Ge–H stretches of chlorogermane with 2 quanta

In chlorogermane (SMILES [Cl][GeH3]), take 3 Ge–H bonds that share their Ge atom, and no other motion. With Δrᵢ a bond's extension and Morse parameters a = 1.45 Å⁻¹, let xᵢ = aᵢΔrᵢ ∈ ℝ, pᵢ = −i∂/∂xᵢ and yᵢ = 1 − exp(−xᵢ). Masses, angles and B3LYP/def2-SVP force constants, rounded, give in cm⁻¹

H = 35.6(p₁² + p₂² + p₃²) − 0.35(p₁p₂ + p₁p₃ + p₂p₃) + 32600(y₁² + y₂² + y₃²) + 90(y₁y₂ + y₁y₃ + y₂y₃).

With eigenvalues E₀ ≤ E₁ ≤ … counted by multiplicity, enclose the cluster E₄ to E₉, in which the bonds share 2 quanta. All claims are about this model, not about experiment.

Bounds, including derived ones and the highest Ritz value, are rounded outwards (lower ones down, upper ones up), and the fraction paid for each cross term is rounded up. Percentages come from the printed numbers.

Uncoupled, the Morse levels are 2154.586(v + ½) − 35.6(v + ½)². In products of those states the cluster's diagonal energies are 7301.0 for |200⟩, |020⟩, |002⟩; 7372.3 for |110⟩, |101⟩, |011⟩. Moving one quantum gives elements such as ⟨200|H|110⟩ = −5.0 and ⟨110|H|101⟩ = −3.6; for harmonic bonds 1 and 2 with a single quantum it would be −0.175·30.26 + 45/30.26 = −3.8, where 30.26 is √(32600/35.6). The eigenvalues of this block are the usual local-mode estimate, and are not bounds.

To count levels, pay for each cross term out of its two squares (2|ab| ≤ a² + b²). That leaves 0.99 of the pᵢ² terms and 0.996 of the yᵢ² terms, so H is at least a sum of Morse oscillators with levels 2139.494(v + ½) − 35.244(v + ½)². It gives E₄ ≥ 7250.3, which is 48.9 too low. But it has just 10 states with at most 2 quanta, and the lowest of the others, |003⟩, proves E₁₀ ≥ 9178.3.

That is 1802 above the highest Ritz value in those 10 products, 7376.27, so Temple's inequality, with that Ritz vector's variance, gives E₉ ≥ 7376.13. For the other levels it would divide by spacings inside the cluster. Lehmann's method needs only the outer gap: if (H − λ)(H − 9178.3) is negative on a j-dimensional space, then E_(10−j) > λ. The table gives the distance between Lehmann's and Ritz's bounds before rounding (but with their floating-point margins), for three levels and for the widest in the cluster, which is also given relative to the cluster's spread of 77.0.

quanta in the basis | functions | E₀ | E₄ | E₉ | widest | widest/spread | time
≤ 2 | 10 | 0.0015 | 0.18 | 0.14 | 0.26 | 0.34% | 50 ms
≤ 4 | 35 | 7.2×10⁻⁶ | 0.020 | 0.013 | 0.022 | 0.029% | 80 ms
≤ 6 | 84 | 1.3×10⁻⁷ | 0.00018 | 0.00011 | 0.00018 | 0.00023% | 100 ms
≤ 8 | 165 | 8.5×10⁻⁸ | 2.8×10⁻⁶ | 1.6×10⁻⁶ | 2.8×10⁻⁶ | 3.6×10⁻⁶% | 500 ms

The best enclosures are 3205.22083 ≤ E₀ ≤ 3205.22084 and the following. The last column is the Ritz state's weight on products with all quanta in one bond, uncertified.

level | enclosure | block's eigenvalue | which is | weight
E₄ | [7299.18980, 7299.18982] | 7299.2706 | too high | 0.98
E₅, E₆ | [7300.73461, 7300.73462] | 7300.8091 | too high | 1.00
E₇ | [7366.50365, 7366.50366] | 7366.5904 | too high | 0.02
E₈, E₉ | [7376.20909, 7376.20910] | 7376.2696 | too high | 0.004

The same calculation encloses the lower clusters. The lowest 3 levels of a cluster span [10.892, 10.893] with 1 quantum and [1.5447, 1.5449] with 2. So for these Ge–H bonds the span provably shrinks from 1 to 2 quanta.

Gaps and ratios use the printed bounds unless stated. Intermediate decimals and uncertified values are each rounded from full precision.